A one-dimensional atom ABC with contact forces

The real line holds one particle A of mass 9 and charge −1, one particle B of mass 1 and charge −1 and a fixed centre C of charge 1. H = Σpᵢ²/2mᵢ + Σgᵢⱼδ(xᵢ − xⱼ) over three pairs (ħ = 1), with the charges' products g(AB) = 1, g(AC) = −1 and g(BC) = −1. Is ABC stable, and where is the bottom E of its spectrum?

Decimal bounds, including those on the margin of stability, are rounded outwards (lower ones down, upper ones up). Percentages come from the printed bounds.

A pair of reduced mass μ has the cusp exp(−κ|x|), with κ = −μg: κ(AB) = −1 × 9/10 = −9/10, κ(AC) = 1 × 9 = 9 and κ(BC) = 1 × 1 = 1. So AC is bound at −½ × 9 × 1 = −9/2 and BC is bound at −½ × 1 × 1 = −1/2.

Share each particle's kinetic energy equally among its attractive pairs (one for A, one for B), which then have reduced masses μ(AC) = 9 and μ(BC) = 1. Dropping the AB repulsion leaves E ≥ −Σμg²/2 = −5.

Barta: E is at least the least Hψ/ψ of any positive ψ. The product ψ of the three cusps cancels every δ, and decays in each gap at the rate a = Σκ of the pairs spanning it. With vᵢ = −∂ᵢ ln ψ/mᵢ, the three orderings up to reflection have
ordering | a | v | Hψ/ψ = −Σ½mv² | probability
ABC | 81/10, 10 | −9/10, −19/10, 0 | −729/200 − 361/200 = −109/20 | 1/182
ACB | 81/10, 1/10 | −9/10, 0, 1/10 | −729/200 − 1/200 = −73/20 | 50/91
BAC | 1/10, 10 | −1/10, −11/10, 0 | −1/200 − 1089/200 = −109/20 | 81/182
The least value, in ABC and BAC, proves E ≥ −109/20 = −5.4500. The probabilities go as 1/Πa, and averaging gives E ≤ −8119/1820 ≤ −4.4609.

The v need not be a gradient. Squaring ∂ᵢ + mᵢvᵢ proves E ≥ −max Σ½mv² whenever the separation speeds of two neighbours, before and after their exchange, add up to at least −2g: −2 for AB, 2 for AC and 2 for BC. The centre C keeps v = 0. The optimum rounds to this, with v reversed and negated in mirror images.
ordering | v | Σ½mv²
ABC | −0.78, −1.88, 0 | 4.505
ACB | −1, 0, 0.12 | 4.5072
BAC | −0.1, −1, 0 | 4.505
In ACB, for instance, AC has 1 + 1 = 2 with CAB and CB has 0.12 + 1.88 = 2 with ABC. Hence E ≥ −4.5072.

For an upper bound, let the rate in a gap depend freely on the two groups that it separates: a = 9 for A–BC, 0.01 for B–AC and 9 for C–AB.
ordering | probability | v | Σ½mv² | contacts Σga
ABC | 0.0006 | −1, 0, 0 | 4.500 | 9 − 9 = 0
ACB | 0.4997 | −1, 0, 0.01 | 4.500 | −9 − 0.01 = −9.01
BAC | 0.4997 | −0.01, −899/900, 0 | 4.490 | 0.01 − 9 = −8.99
The unrounded entries give E ≤ −4.4999, and sums of 3, 8 and 24 such functions give −4.5000, −4.5008 and −4.5035 (0.31 s).

Against E ≤ −4.5035, relative gaps are 11% for shared kinetic energy, 21% for Barta and 0.058% for the unrounded v, whose bound is −4.5061 (6 ms). Dropping the AB repulsion lowers that to −5.000. Uncertified, the optimum's multipliers (and the trial state) give probability 0.499 (0.502) to ACB, 0.494 (0.493) to BAC and 0.007 (0.005) to ABC, while ⟨δ⟩ is 0.10 (0.09) for AB, 8.99 (8.99) for AC and 0.12 (0.10) for BC.

Thresholds are −9/2 for B + AC, −1/2 for A + BC and 0 for C + AB. So ABC is stable, by at least 0.0035 and at most 0.0061, against B + AC.